Raising a lower bound with T1 and T2 operators, a few at a time: 6 electrons in 6 orbitals of dihydroxycarbene with its O1–C and C–O3 bonds stretched to 2.20 Å

Dihydroxycarbene (CH₂O₂, SMILES O[C]O, with its heavy atoms numbered from the left), with its O1–C and C–O3 bonds stretched from 1.29 to 2.20 Å. We keep 6 electrons in 6 delocalized RHF/cc-pVDZ orbitals, named by their main parts, and freeze the other 18. Filled in the mean field: 1 = p(O1), 2 = σ(O1–C) + σ(C–O3), 3 = σ(O1–C) − σ(C–O3). Empty: 4 = p(C), 5 = σ*(O1–C) − σ*(C–O3), 6 = σ*(O1–C) + σ*(C–O3).

Let a_p and b_p remove an up and a down electron from orbital p, and E_pq = a_p†a_q + b_p†b_q. Then H = Σ h_pq E_pq + ½ Σ (pq|rs) (E_pq E_rs − δ_qr E_ps) is defined by these rounded integrals, with h_pq = h_qp and (pq|rs) = (qp|rs) = (rs|pq). Any others are set to zero. That can drop small repulsion integrals. With that and the rounding, this H is only a model of the active space. Energies are in millihartree.
h11 = −2623, h22 = −2167, h33 = −2177, h44 = −1850, h55 = −1993, h66 = −1915, h14 = 70, h23 = −334, h25 = −100, h26 = −202, h35 = −274, h36 = −109, h56 = −223
(11|11) = 758, (11|22) = 339, (11|33) = 360, (11|44) = 236, (11|55) = 328, (11|66) = 306, (22|22) = 392, (22|33) = 380, (22|44) = 366, (22|55) = 404, (22|66) = 385, (33|33) = 391, (33|44) = 336, (33|55) = 381, (33|66) = 385, (44|44) = 602, (44|55) = 429, (44|66) = 469, (55|55) = 445, (55|66) = 425, (66|66) = 481
(12|12) = 12, (13|13) = 14, (14|14) = 10, (15|15) = 9, (16|16) = 8, (23|23) = 142, (24|24) = 14, (25|25) = 134, (26|26) = 57, (34|34) = 9, (35|35) = 92, (36|36) = 116, (45|45) = 22, (46|46) = 23, (56|56) = 71
(11|14) = −58, (11|23) = 174, (11|25) = 87, (11|26) = 105, (11|35) = 143, (11|36) = 83, (11|56) = 116, (22|25) = −16, (33|14) = −5, (33|25) = 25, (33|36) = 18, (44|14) = 31, (44|25) = −141, (44|36) = −132, (55|14) = 6, (55|25) = −56, (55|36) = −31, (66|14) = 12, (66|25) = −64, (66|36) = −80
(12|13) = 13, (12|15) = 10, (12|16) = 9, (12|45) = −4, (12|46) = −2, (13|15) = 11, (13|16) = 9, (13|45) = −2, (13|46) = −3, (14|23) = −17, (14|25) = −22, (14|26) = −12, (14|35) = −16, (14|36) = −21, (14|56) = −12, (15|16) = 8, (15|24) = −2, (16|34) = −2, (23|26) = 69, (23|35) = 98, (23|56) = 94, (24|45) = −17, (25|36) = 110, (26|35) = 71, (26|56) = 41, (34|46) = −13, (35|56) = 61

E₀ is the lowest energy of this finite-basis H for 6 electrons with total spin 0. ⟨H⟩ is linear in the moments γ_pq = ⟨E_pq⟩ and Γ(pq|rs) = ⟨E_pq E_rs⟩ − δ_qr γ_ps, the spin-free one- and two-electron reduced density matrices (RDMs). As H is real, we can take the state to be real, with γ_pq = γ_qp and Γ(pq|rs) = Γ(rs|pq) = Γ(qp|sr). Minimizing ⟨H⟩ over all values of the moments that meet a chosen set of necessary conditions is a semidefinite program, and gives a lower bound (the variational 2-RDM method, or bootstrap).

Our operators are the excitations E_pq, the triplet excitations M_pq = √6 b_p†a_q, the singlet pairs S_pq = b_q a_p + b_p a_q, the triplet pairs T_pq = √6 a_q a_p, the hole pairs S† and T†, and c_p = √2 a_p and c†. The square roots only clear fractions. Averaging a state over all directions of its spin leaves γ and Γ unchanged, so we always do so, for trial states too. Then γ and Γ determine the averages of our operators' products, through ⟨a_p†a_q⟩ = γ_pq/2, ⟨a_p†b_r†b_s a_q⟩ = [2Γ(pq|rs) + Γ(ps|rq)]/6 and ⟨a_p†a_r†a_s a_q⟩ = [Γ(pq|rs) − Γ(ps|rq)]/6, and the same with a and b exchanged.

The N-representability conditions that we impose are:
- Sum rules, two for the number of electrons and one for the total spin: Σ γ_pp = 6, Σ_r Γ(pq|rr) = 5γ_pq and Σ_r Γ(pr|rq) = −γ_pq.
- The square O†O has ⟨O†O⟩ ≥ 0 for every real combination O of the operators in a chosen basis, so that their moment matrix ⟨A†B⟩ is positive semidefinite. It has a block for each type of operator, and the constant 1 counts as type E. Complete blocks give the P (S, T), Q (S†, T†) and G (E, M) conditions.

For a cubic operator O, the three-body terms cancel in the anticommutator {O†, O} = O†O + OO†, which we take as its square. So ⟨{O†, O}⟩ ≥ 0 is one more condition on the same moments (Erdahl). Cubic operators in the basis get blocks of their own, with entries ⟨{A†, B}⟩. The blocks Ec and Ma hold the products E_pq c_r (spin 1/2) and M_pq a_r (spin 3/2), and if complete they give the T2 condition. Sc and Ta hold S_pq c_r (spin 1/2) and T_pq a_r (spin 3/2), and give T1. Not all are independent, as S_pq c_r + S_qr c_p + S_rp c_q = 0. As in the T2′ condition, block Ec can also take linear operators L′ and L″, through ⟨(O + L′)†(O + L′) + (O + L″)(O + L″)†⟩ ≥ 0.

This H is small enough to diagonalize, so we do that first. To make a trial state, we take the main kets of the exact lowest state, and optimize and round their amplitudes. This trial state, which we don't normalize, gives an upper bound. In its kets, pq creates the singlet pair a_p†b_q† + a_q†b_p†, and pp creates a_p†b_p†.
ψ = 1000|11 22 33⟩ − 230|11 33 55⟩ + 207|14 22 33⟩ − 187|11 22 66⟩ − 163|11 22 55⟩ + 162|11 23 56⟩ + 100|11 55 66⟩ + 91|14 22 35⟩ − 84|11 33 66⟩ + 64|14 22 36⟩ − 55|14 23 55⟩ + 49|14 26 33⟩ + 47|14 25 33⟩ − 46|11 22 36⟩ − 34|11 25 33⟩ − 33|22 33 44⟩ + 31|14 22 56⟩ − 31|14 36 55⟩ − 29|12 33 45⟩ + 28|14 33 56⟩ − 24|14 55 66⟩ − 21|14 26 55⟩ + 20|11 22 35⟩ − 18|14 23 66⟩ − 18|14 33 55⟩ − 17|11 33 44⟩ + 17|11 36 55⟩ + 17|13 22 45⟩ − 16|14 25 66⟩ + 15|11 26 33⟩ − 15|13 22 46⟩ − 14|11 25 66⟩ − 13|11 23 55⟩ − 13|13 24 55⟩ + 13|14 22 66⟩ − 13|14 35 66⟩ + 12|11 22 56⟩ + 10|15 24 36⟩ − 10|22 35 44⟩ − 8|15 22 46⟩ − 8|22 36 44⟩ − 7|11 23 66⟩ − 7|11 26 55⟩ − 7|22 33 55⟩ − 7|22 33 56⟩ − 7|25 33 44⟩ + 6|11 33 56⟩ + 6|12 46 55⟩ − 6|22 33 66⟩ + 6|23 44 55⟩ + 5|11 25 44⟩ − 5|11 36 44⟩ + 5|11 44 55⟩ + 5|12 33 46⟩ − 5|13 25 46⟩ + 5|33 44 55⟩ + 4|15 33 46⟩ − 4|22 44 56⟩ − 4|26 33 44⟩ + 3|13 24 66⟩ − 3|14 23 56⟩ + 3|26 44 55⟩ + 3|36 44 55⟩ − 2|33 44 56⟩
Its energy is U ≈ −8562.323, and its correlation energy, counted from its first ket, is 149. The orbitals hold 1.86, 1.78, 1.76, 0.14, 0.27 and 0.19 electrons. By the gap we mean U minus the lower bound, and by a gain or loss a rise or fall of the lower bound. We also use E₀ to judge our progress and decide when to stop.

We start with every linear and quadratic operator in the basis. The bound is then −8567.93.

At each step we look for single operators or small groups that would rule out the current minimizer, and shortlist them, mainly by cheap estimates that use ψ. We try each candidate by solving again, and keep the one that raises the bound most per operator. Those that we show or work through are picked afterwards: the winner, and a sample that favours large gains and violations. Choices are made before rounding, and ties or very near ties are broken arbitrarily. Gains, losses and computed bounds follow from the rounded gaps, so a very small gain or loss shows as zero. Moments, matrix entries, weights and other diagnostics are each rounded from unrounded values, so they can disagree in the last digits, or show as zero when small. Numbers are computed in floating point unless they are called proved. Proved bounds are rounded outwards, and the windows between them come from the printed numbers, as do percentages. By the minimizer we mean the optimal moments, taken near their analytic centre if they aren't unique.

The dual solution is a certificate: it writes ⟨H⟩ as the bound plus nonnegative terms, such as weighted squares. A term's slack is its value in ψ, so the slacks add up to the gap and show where the bound, or ψ, falls short. In a tight certificate, an operator's square can therefore have a large weight only if the operator nearly annihilates ψ. A certificate's split into squares isn't unique, so squares that we quote in different places can come from different splits.

Step 1. The gap is 5.61. We try 27 candidates, and show 4.
Terms with most slack, taking at most one from each block: the square of E44 − 0.73 E25 + 0.67 E66 − 2.12 + … with weight 192 has 1.7; the square of S55 − 0.98 S66 − 0.72 S25 + 0.6 S44 + … with weight 6.3 has 0.8; the square of M35 + 0.99 M26 + 0.7 M56 − 0.55 M14 + … with weight 11 has 0.5.
Gains from some candidates: S22c3, S25c6, S33c6, S55c3 and S66c3 → 0.54; S25c6, S55c3 and S66c3 → 0.20; T12a4 → 0.05; T35a6 → 0.05.
A larger group can help where its members can't. So when progress is slow, we may also add many of a block's operators at once, and repeatedly drop those that the certificate needs least. Of the groups along the way that are small enough for one step (never over 14) and keep over 15% of the gain that the pruning starts with, we take the one that gains most per operator. Blocks that are hardly violated or lack fewer than four operators are left out. A dash means that the operators added gain too little to be worth pruning, or that pruning left no such group. In blocks Ec, Ma and Sc the pruning starts from only 64 of the missing operators.
block | lowest eigenvalue if complete | missing operators | gain from all | group left by pruning | its gain | per operator
Ec | −0.10 | 228 | 4.70 | – | – | –
Ma | −0.093 | 90 | 1.93 | M22a6, M23a5, M23a6, M32a5, M33a6, M35a6, M41a5, M51a4, M52a3, M52a5, M53a6, M62a5, M62a6, M63a5 | 0.64 | 0.046
Sc | −0.13 | 90 | 2.28 | S22c3, S25c6, S55c3, S66c3 | 0.41 | 0.10
Ta | −0.029 | 20 | 0.12 | – | – | –
We keep S22c3, S25c6, S33c6, S55c3 and S66c3.

If a square averages to −v at the minimizer, forcing it up to zero should raise the bound by about kv²/2, where k is its stiffness. A new operator often gains more than that, since it allows other squares too. One extra solve gives the stiffness of every square: 1/k = gᵀ(∇²Φ)⁻¹g, where g is the gradient of that average with respect to the independent moments, and Φ = −μ Σ log det is the interior-point solver's barrier, summed over the blocks and scalar inequalities, at the central path's point with μ = gap/200.

Step 2. The gap is 5.07. We try 50 candidates, and show 8.
The minimizer has Γ(22|44) = 0.30 (0.23 in ψ) and Γ(12|21) = −1.61 (−1.66 in ψ; coefficient 12 in ⟨H⟩, counting every term with this moment). For A = M21a4,
⟨{A†, A}⟩ = 3γ22 − 2Γ(11|22) + Γ(11|44) − Γ(12|21) − Γ(14|41) − 2Γ(22|44) − Γ(24|42) = −0.012
So O = A has ⟨{O†, O}⟩ = −0.012, against 0.0051 in ψ.
Adding M21a4 would give the enlarged matrix the lowest eigenvalue −0.012, whose eigenvector's square has stiffness 200, which suggests a gain of 0.01. It gains 0.02.
Other candidates:
add | lowest eigenvector of the enlarged matrix | eigenvalue −v | eigenvector's square in ψ | k | kv²/2 | gain
M11a5, M52a5, M53a6 | 0.8 M53a6 + 0.6 M52a5 − 0.1 M11a5 | −0.0086 | 0.023 | 250 | 0.01 | 0.01
S22c1, S25c1, S44c1 | S44c1 − 0.1 S25c1 + 0.04 S22c1 | −0.014 | 0.0072 | 340 | 0.03 | 0.07
S23c5 | 0.8 S33c6 + 0.5 S23c5 − 0.3 S66c3 + 0.3 S55c3 + … | −0.023 | 0.021 | 200 | 0.05 | 0.07
S55c6 | 0.6 S33c6 + 0.5 S55c3 − 0.5 S25c6 + 0.09 S55c6 + … | −0.019 | 0.018 | 280 | 0.05 | 0.14
T14a6 | T14a6 | −0.013 | 0.0068 | 240 | 0.02 | 0.03
T23a5 | T23a5 | −0.013 | 0.0068 | 240 | 0.02 | 0.03
T23a5, T23a6 | 0.8 T23a5 + 0.6 T23a6 | −0.023 | 0.0033 | 130 | 0.03 | 0.04
We keep S55c6. To see why S33c6 and S55c6 go together, note that (S33c6)†|11 22 55⟩ = (S55c6)†|11 22 33⟩. These kets have amplitudes −163 and 1000 in ψ, so they cancel in the adjoint of S33c6 + 0.16 S55c6. Its square averages to 0.089 in ψ, against 0.24 for S33c6 alone. The new certificate has S55c6 in the square of S25c6 − 0.9 S55c3 + 0.51 S66c3 − 0.48 S33c6 − 0.06 S55c6 + …, with weight 7.9.

Step 3. The gap is 4.93. We try 52 candidates, and show 4.
Slack in each block or other part of the certificate, leaving out any that rounds to zero: E 2.81, M 0.67, S 0.43, S† 0.59, T 0.15, T† 0.14, Sc 0.14.
Gains from some candidates: S22c6 and S25c3 → 0.03; S23c5 → 0.06; S56c2 → 0.04; T23a5 → 0.05.
We again add many operators at once and prune them. In blocks Ec, Ma and Sc the pruning starts from only 64 of the missing operators.
block | lowest eigenvalue if complete | missing operators | gain from all | group left by pruning | its gain | per operator
Ec | −0.080 | 228 | 4.02 | – | – | –
Ma | −0.063 | 90 | 1.25 | M11a6, M22a6, M25a6, M32a5, M52a3, M52a6, M53a5, M62a5, M63a6 | 0.32 | 0.036
Sc | −0.090 | 84 | 1.60 | S14c2, S15c4, S22c5, S22c6, S33c2, S35c6, S44c2, S45c1, S55c2, S66c2 | 0.53 | 0.053
Ta | −0.028 | 20 | 0.18 | T13a4, T23a5, T23a6 | 0.09 | 0.030
We keep S23c5.

Step 4. The gap is 4.87. We try 48 candidates, and show 8.
(a) The minimizer has Γ(24|42) = −0.17 (−0.12 in ψ; coefficient 14 in ⟨H⟩) and Γ(12|51) = −0.047 (−0.022 in ψ; coefficient 20 in ⟨H⟩). For A = E24c1, B = E21c4 and C = E51c4,
⟨{A†, A}⟩ = 2γ22 − Γ(11|22) + Γ(11|44) + 2Γ(24|42) = 0.133
⟨{A†, B}⟩ = −γ22 − Γ(12|21) + Γ(14|41) − Γ(24|42) = 0.164, ⟨{B†, B}⟩ = 2γ22 + Γ(11|44) + 2Γ(12|21) − Γ(22|44) = 0.193
⟨{A†, C}⟩ = −γ25 − Γ(12|51) − Γ(24|45) = 0.006, ⟨{B†, C}⟩ = 2γ25 + 2Γ(12|51) − Γ(25|44) = −0.087, ⟨{C†, C}⟩ = 2γ55 + Γ(11|44) + 2Γ(15|51) − Γ(44|55) = 0.17
So O = A − 0.9B − 0.5C has ⟨{O†, O}⟩ = −0.048, against 0.026 in ψ.
Adding E21c4, E24c1 and E51c4 would give eigenvalue −0.024 and stiffness 190, so we expect 0.05. They gain 0.10, though none of them helps alone.
(b) The minimizer has Γ(22|44) = 0.31 (0.23 in ψ). For A = M21a4,
⟨{A†, A}⟩ = 3γ22 − 2Γ(11|22) + Γ(11|44) − Γ(12|21) − Γ(14|41) − 2Γ(22|44) − Γ(24|42) = −0.018
So O = A has ⟨{O†, O}⟩ = −0.018, against 0.0051 in ψ.
Adding M21a4 would give eigenvalue −0.018 and stiffness 220, so we expect 0.04. It gains 0.05.
(c) The minimizer has Γ(22|33) = 3.16 (3.22 in ψ) and Γ(33|33) = 1.618 (1.639 in ψ). For A = S23c5, B = S33c6, C = S22c6 and D = S55c6,
⟨{A†, A}⟩ = 4 − 2γ22 − 2γ33 − 2γ55 + 2Γ(22|33) + Γ(22|55) + 2Γ(23|32) + Γ(33|55) = 0.3796
⟨{A†, B}⟩ = 2Γ(23|56) = −0.2813, ⟨{B†, B}⟩ = 8 − 8γ33 − 4γ66 + 4Γ(33|33) + 4Γ(33|66) = 0.230
⟨{A†, C}⟩ = 2Γ(23|65) = −0.4827, ⟨{B†, C}⟩ = 4Γ(23|23) = 0.324, ⟨{C†, C}⟩ = 8 − 8γ22 − 4γ66 + 4Γ(22|22) + 4Γ(22|66) = 0.717
⟨{A†, D}⟩ = −2Γ(25|36) − 2Γ(26|35) = 0.998, ⟨{B†, D}⟩ = 4Γ(35|35) = −0.900, ⟨{C†, D}⟩ = 4Γ(25|25) = −1.582, ⟨{D†, D}⟩ = 8 − 8γ55 − 4γ66 + 4Γ(55|55) + 4Γ(55|66) = 6.07
So O = A + 0.9B + 0.5C + 0.1D has ⟨{O†, O}⟩ = −0.012, against 0.014 in ψ.
Adding S22c6 would give eigenvalue −0.011 and stiffness 820, so we expect 0.05. It gains 0.12.
Gains from other candidates: S15c4, S44c2 and S45c1 → 0.06; S15c4 and S45c1 → 0.03; S26c3 → 0.02; S36c5 → 0.00; T14a6 → 0.07.
We keep S22c6.

Step 5. The gap is 4.75. We try 45 candidates, and show 8.
(a) The minimizer has γ44 = 0.18 (0.14 in ψ). For A = T14a6,
⟨{A†, A}⟩ = 6 − 3γ11 − 3γ44 − 3γ66 + Γ(11|44) + Γ(11|66) − Γ(14|41) − Γ(16|61) + Γ(44|66) − Γ(46|64) = −0.020
So O = A has ⟨{O†, O}⟩ = −0.020, against 0.0068 in ψ.
Adding T14a6 would give eigenvalue −0.020 and stiffness 240, so we expect 0.05. It gains 0.07.
(b) The minimizer has γ44 = 0.18 (0.14 in ψ). For A = S44c1, B = S12c5 and C = S55c1,
⟨{A†, A}⟩ = 8 − 4γ11 − 8γ44 + 4Γ(11|44) + 4Γ(44|44) = 0.0059
⟨{A†, B}⟩ = −2Γ(24|54) = −0.019, ⟨{B†, B}⟩ = 4 − 2γ11 − 2γ22 − 2γ55 + 2Γ(11|22) + Γ(11|55) + 2Γ(12|21) + Γ(22|55) = 0.23
⟨{A†, C}⟩ = 4Γ(45|45) = 0.081, ⟨{B†, C}⟩ = 2γ25 − 2Γ(11|25) − 2Γ(12|51) − 2Γ(25|55) = 0.10, ⟨{C†, C}⟩ = 8 − 4γ11 − 8γ55 + 4Γ(11|55) + 4Γ(55|55) = 0.97
So O = A + 0.1B − 0.1C has ⟨{O†, O}⟩ = −0.0041, against 0.0076 in ψ.
Adding S12c5, S44c1 and S55c1 would give eigenvalue −0.0040 and stiffness 260, so we expect less than 0.01. They gain 0.00.
(c) The minimizer has Γ(22|33) = 3.16 (3.22 in ψ) and Γ(23|32) = −1.45 (−1.49 in ψ; coefficient 142 in ⟨H⟩). For A = T23a5,
⟨{A†, A}⟩ = 6 − 3γ22 − 3γ33 − 3γ55 + Γ(22|33) + Γ(22|55) − Γ(23|32) − Γ(25|52) + Γ(33|55) − Γ(35|53) = −0.020
So O = A has ⟨{O†, O}⟩ = −0.020, against 0.0068 in ψ.
Adding T23a5 would give eigenvalue −0.020 and stiffness 240, so we expect 0.05. It gains 0.07.
Gains from other candidates: E21c4, E24c1 and E51c4 → 0.09; M21a4 → 0.04; S25c3, S55c2 and S66c2 → 0.08; S26c3 → 0.01; S44c6 → 0.04.
We keep T14a6.

Step 6. The gap is 4.68. We try 52 candidates, and show 11.
The minimizer has γ44 = 0.18 (0.14 in ψ). For A = T14a6, B = T23a6 and C = T35a6,
⟨{A†, A}⟩ = 6 − 3γ11 − 3γ44 − 3γ66 + Γ(11|44) + Γ(11|66) − Γ(14|41) − Γ(16|61) + Γ(44|66) − Γ(46|64) = 0
⟨{A†, B}⟩ = Γ(12|43) − Γ(13|42) = −0.0017, ⟨{B†, B}⟩ = 6 − 3γ22 − 3γ33 − 3γ66 + Γ(22|33) + Γ(22|66) − Γ(23|32) − Γ(26|62) + Γ(33|66) − Γ(36|63) = 0.007
⟨{A†, C}⟩ = Γ(13|45) − Γ(15|43) = 0.0058, ⟨{B†, C}⟩ = 3γ25 + Γ(23|35) − Γ(25|33) − Γ(25|66) + Γ(26|65) = 0.005, ⟨{C†, C}⟩ = 6 − 3γ33 − 3γ55 − 3γ66 + Γ(33|55) + Γ(33|66) − Γ(35|53) − Γ(36|63) + Γ(55|66) − Γ(56|65) = 0.018
So O = A + 0.4B − 0.4C has ⟨{O†, O}⟩ = −0.0036, against 0.0074 in ψ.
Adding T23a6 and T35a6 would give eigenvalue −0.0029 and stiffness 420, so we expect less than 0.01. They gain 0.00.
Other candidates:
add | eigenvector | −v | in ψ | k | kv²/2 | gain
E21c4, E24c1, E31c4, E51c4 | 0.7 E24c1 − 0.6 E21c4 − 0.4 E51c4 + 0.2 E31c4 | −0.018 | 0.012 | 190 | 0.03 | 0.05
M11a2, M23a5, M32a5, M33a6 | 0.9 M32a5 + 0.5 M33a6 + 0.1 M23a5 − 0.1 M11a2 | −0.0079 | 0.021 | 240 | 0.01 | 0.00
M21a4 | M21a4 | −0.011 | 0.0051 | 190 | 0.01 | 0.01
S22c1, S22c4, S25c1, S36c4, S44c1 | S44c1 − 0.2 S25c1 − 0.09 S22c4 + 0.07 S36c4 + … | −0.014 | 0.012 | 230 | 0.02 | 0.03
S22c5, S25c3, S33c5, S55c2, S66c2 | 0.6 S55c2 + 0.5 S22c5 − 0.3 S25c3 − 0.3 S33c5 + … | −0.051 | 0.013 | 91 | 0.12 | 0.21
S22c5, S33c5, S55c2, S66c2 | 0.7 S55c2 + 0.5 S22c5 − 0.3 S66c2 − 0.3 S33c5 + … | −0.041 | 0.020 | 75 | 0.06 | 0.07
S26c5 | 0.6 S26c5 − 0.6 S66c3 + 0.4 S55c3 + 0.3 S33c6 + … | −0.0040 | 0.0078 | 560 | <0.01 | 0.00
S35c6 | 0.8 S25c6 − 0.5 S55c3 + 0.2 S66c3 − 0.1 S35c6 + … | −0.0014 | 0.0071 | 2500 | <0.01 | 0.01
S44c6 | 0.6 S23c5 + 0.6 S33c6 + 0.3 S22c6 + 0.022 S44c6 + … | −0.0028 | 0.0033 | 3800 | 0.01 | 0.03
T13a4 | 0.8 T13a4 + 0.6 T14a6 | −0.0060 | 0.0068 | 300 | 0.01 | 0.01
We keep S22c5, S25c3, S33c5, S55c2 and S66c2.

Step 7. The gap is 4.47. We try 48 candidates, and show 7.
The minimizer has Γ(24|42) = −0.16 (−0.12 in ψ; coefficient 14 in ⟨H⟩) and Γ(12|51) = −0.044 (−0.022 in ψ; coefficient 20 in ⟨H⟩). For A = E24c1, B = E21c4 and C = E51c4,
⟨{A†, A}⟩ = 2γ22 − Γ(11|22) + Γ(11|44) + 2Γ(24|42) = 0.140
⟨{A†, B}⟩ = −γ22 − Γ(12|21) + Γ(14|41) − Γ(24|42) = 0.1552, ⟨{B†, B}⟩ = 2γ22 + Γ(11|44) + 2Γ(12|21) − Γ(22|44) = 0.203
⟨{A†, C}⟩ = −γ25 − Γ(12|51) − Γ(24|45) = 0.003, ⟨{B†, C}⟩ = 2γ25 + 2Γ(12|51) − Γ(25|44) = −0.083, ⟨{C†, C}⟩ = 2γ55 + Γ(11|44) + 2Γ(15|51) − Γ(44|55) = 0.161
So O = A − 0.9B − 0.5C has ⟨{O†, O}⟩ = −0.012, against 0.026 in ψ.
Adding E21c4, E24c1 and E51c4 would give eigenvalue −0.0062 and stiffness 190, so we expect less than 0.01. They gain 0.01.
Other candidates:
add | eigenvector | −v | in ψ | k | kv²/2 | gain
M21a5, M41a4, M52a4 | M41a4 + 0.1 M21a5 + 0.1 M52a4 | −0.0068 | 0.012 | 370 | 0.01 | 0.02
S13c4, S46c1 | 0.5 S22c6 + 0.5 S23c5 − 0.4 S55c3 − 0.4 S25c3 + … | −0.0021 | 0.0066 | 2400 | 0.01 | 0.02
S14c6 | 0.5 S55c3 − 0.5 S25c6 − 0.4 S22c6 + 0.05 S14c6 + … | −0.0014 | 0.0076 | 2900 | <0.01 | 0.01
S26c3 | 0.5 S25c3 − 0.5 S26c3 − 0.3 S55c2 + 0.3 S55c3 + … | −0.010 | 0.0073 | 610 | 0.03 | 0.06
S36c2 | 0.5 S36c2 + 0.5 S25c3 − 0.4 S55c2 + 0.3 S55c3 + … | −0.0089 | 0.0058 | 460 | 0.02 | 0.04
T13a4, T35a6 | 0.7 T14a6 − 0.6 T35a6 + 0.3 T13a4 | −0.0030 | 0.0053 | 360 | <0.01 | 0.00
We keep S26c3.

Step 8. The gap is 4.41. We try 48 candidates, and show 5.
Gains from some candidates: S33c2 → 0.06; S35c6 → 0.01; S36c2 → 0.01; S56c2 → 0.03; T23a6 and T35a6 → 0.02.
We again add many operators at once and prune them. In blocks Ec, Ma and Sc the pruning starts from only 64 of the missing operators.
block | lowest eigenvalue if complete | missing operators | gain from all | group left by pruning | its gain | per operator
Ec | −0.063 | 228 | 3.50 | – | – | –
Ma | −0.040 | 90 | 0.80 | M21a6, M23a4, M24a5, M31a5, M32a4, M34a6, M41a4 | 0.07 | 0.010
Sc | −0.059 | 76 | 1.08 | S15c4, S24c1, S33c2, S35c6, S44c2, S44c5, S45c1 | 0.40 | 0.057
Ta | −0.021 | 19 | 0.14 | – | – | –
We keep S15c4, S24c1, S33c2, S35c6, S44c2, S44c5 and S45c1.

Step 9. The gap is 4.01. We try 33 candidates, and show 4.
Terms with most slack: the square of E44 + 0.68 E66 − 0.64 E36 − 2.12 + … with weight 207 has 1.5; the square of S22† − 0.34 S33† + 0.24 S35† + 0.23 S26† + … with weight 11 has 0.36.
Gains from some candidates: S36c2 → 0.03; S36c5 → 0.09; S56c3 → 0.09; T12a4 and T14a5 → 0.01.
We again add many operators at once and prune them. In blocks Ec, Ma and Sc the pruning starts from only 64 of the missing operators.
block | lowest eigenvalue if complete | missing operators | gain from all | group left by pruning | its gain | per operator
Ec | −0.051 | 228 | 3.10 | – | – | –
Ma | −0.028 | 90 | 0.49 | – | – | –
Sc | −0.039 | 69 | 0.68 | S56c3, S66c5 | 0.16 | 0.080
Ta | −0.011 | 19 | 0.04 | – | – | –
We keep S36c5.

Step 10. The gap is 3.92. We try 26 candidates, and show 7.
The minimizer has γ44 = 0.169 (0.136 in ψ) and Γ(11|22) = 3.26 (3.34 in ψ). For A = T12a4 and B = T14a5,
⟨{A†, A}⟩ = 6 − 3γ11 − 3γ22 − 3γ44 + Γ(11|22) + Γ(11|44) − Γ(12|21) − Γ(14|41) + Γ(22|44) − Γ(24|42) = 0.0015
⟨{A†, B}⟩ = 3γ25 − Γ(11|25) + Γ(12|51) + Γ(24|45) − Γ(25|44) = −0.0081, ⟨{B†, B}⟩ = 6 − 3γ11 − 3γ44 − 3γ55 + Γ(11|44) + Γ(11|55) − Γ(14|41) − Γ(15|51) + Γ(44|55) − Γ(45|54) = 0.012
So O = A + 0.5B has ⟨{O†, O}⟩ = −0.0036, against 0.0023 in ψ.
Adding T12a4 and T14a5 would give eigenvalue −0.0042 and stiffness 640, so we expect 0.01. They gain 0.01.
Other candidates:
add | eigenvector | −v | in ψ | k | kv²/2 | gain
S12c4 | 0.6 S24c1 − 0.4 S12c4 − 0.4 S45c1 − 0.2 S26c3 + … | −0.0051 | 0.0069 | 370 | <0.01 | 0.02
S16c4 | 0.5 S45c1 − 0.4 S15c4 − 0.4 S33c6 + 0.1 S16c4 + … | −0.00088 | 0.0073 | 2200 | <0.01 | 0.01
S46c1 | 0.6 S45c1 − 0.4 S15c4 − 0.3 S25c6 − 0.08 S46c1 + … | −0.00070 | 0.0082 | 4000 | <0.01 | 0.01
S56c2 | 0.6 S56c2 + 0.6 S55c3 + 0.5 S36c5 − 0.2 S55c2 + … | −0.0045 | 0.0029 | 1300 | 0.01 | 0.03
S66c5 | 0.4 S35c6 + 0.4 S26c3 − 0.4 S25c6 + 0.07 S66c5 + … | −0.010 | 0.0044 | 520 | 0.03 | 0.07
T12a4, T25a6 | 0.9 T12a4 − 0.4 T25a6 − 0.03 T14a6 | −0.0010 | 0.0032 | 360 | <0.01 | 0.00
We keep S66c5.

At steps 6 and 10 we also tried adding many operators at once and pruning them, but got no better small group. With 24 operators added, the bound is −8566.17 and the gap is 3.85. We stop here, after trying two more steps and undoing them, because they gain little per operator. The first one's best candidate, S26c5, would gain only 0.05. Adding many operators at once and pruning them gives no better small group.

To judge what completing one block would gain, we can add up kv²/2 over the negative eigenvectors that it would have at the last minimizer:
block | lowest eigenvalue | Σ kv²/2 | gain
Ec | −0.046 | 2.3 | 2.94
Ma | −0.028 | 0.46 | 0.42
Sc | −0.032 | 0.41 | 0.52
Ta | −0.0084 | 0.03 | 0.02
Completing every cubic block would leave a gap of 0.878.

To see which of the first 9 choices still matter, we take each out of the final basis in turn:
operators | gain when added | loss if removed now
S22c3, S25c6, S33c6, S55c3, S66c3 | 0.54 | 1.08
S55c6 | 0.14 | 0.22
S23c5 | 0.06 | 0.10
S22c6 | 0.12 | 0.09
T14a6 | 0.07 | 0.00
S22c5, S25c3, S33c5, S55c2, S66c2 | 0.21 | 0.69
S26c3 | 0.06 | 0.16
S15c4, S24c1, S33c2, S35c6, S44c2, S44c5, S45c1 | 0.40 | 0.50
S36c5 | 0.09 | 0.10

The sum-of-squares certificate for the conditions that we chose, rounded to rational numbers and verified in exact arithmetic, proves E₀ ≥ −8566.18. These are some of its main squares:
weight | operator | slack
225 | E44 + 0.72 E66 + 0.64 E55 − 2.37 + … | 1.43
14 | S25c6 − 0.72 S55c3 − 0.49 S35c6 − 0.36 S36c5 + … | 0.07
9.1 | S26c3 − 0.89 S25c3 + 0.61 S45c1 + 0.53 S33c6 + … | 0.09
8.1 | S55c2 − 0.94 S35c6 − 0.55 S36c5 + 0.44 S23c5 + … | 0.08
5.3 | S23c5 + 0.86 S45c1 + 0.65 S33c6 − 0.57 S15c4 + … | 0.07
1.9 | S66c3 − 0.89 S55c3 + 0.84 S45c1 − 0.65 S36c5 + … | 0.04

With the trial state, we have proved −8566.18 ≤ E₀ ≤ −8562.32, a window of 3.86, or 2.6% of ψ's correlation energy. Our earlier diagonalization gave E₀ ≈ −8562.50, so the lower bound is off by 3.68 and the upper by 0.18.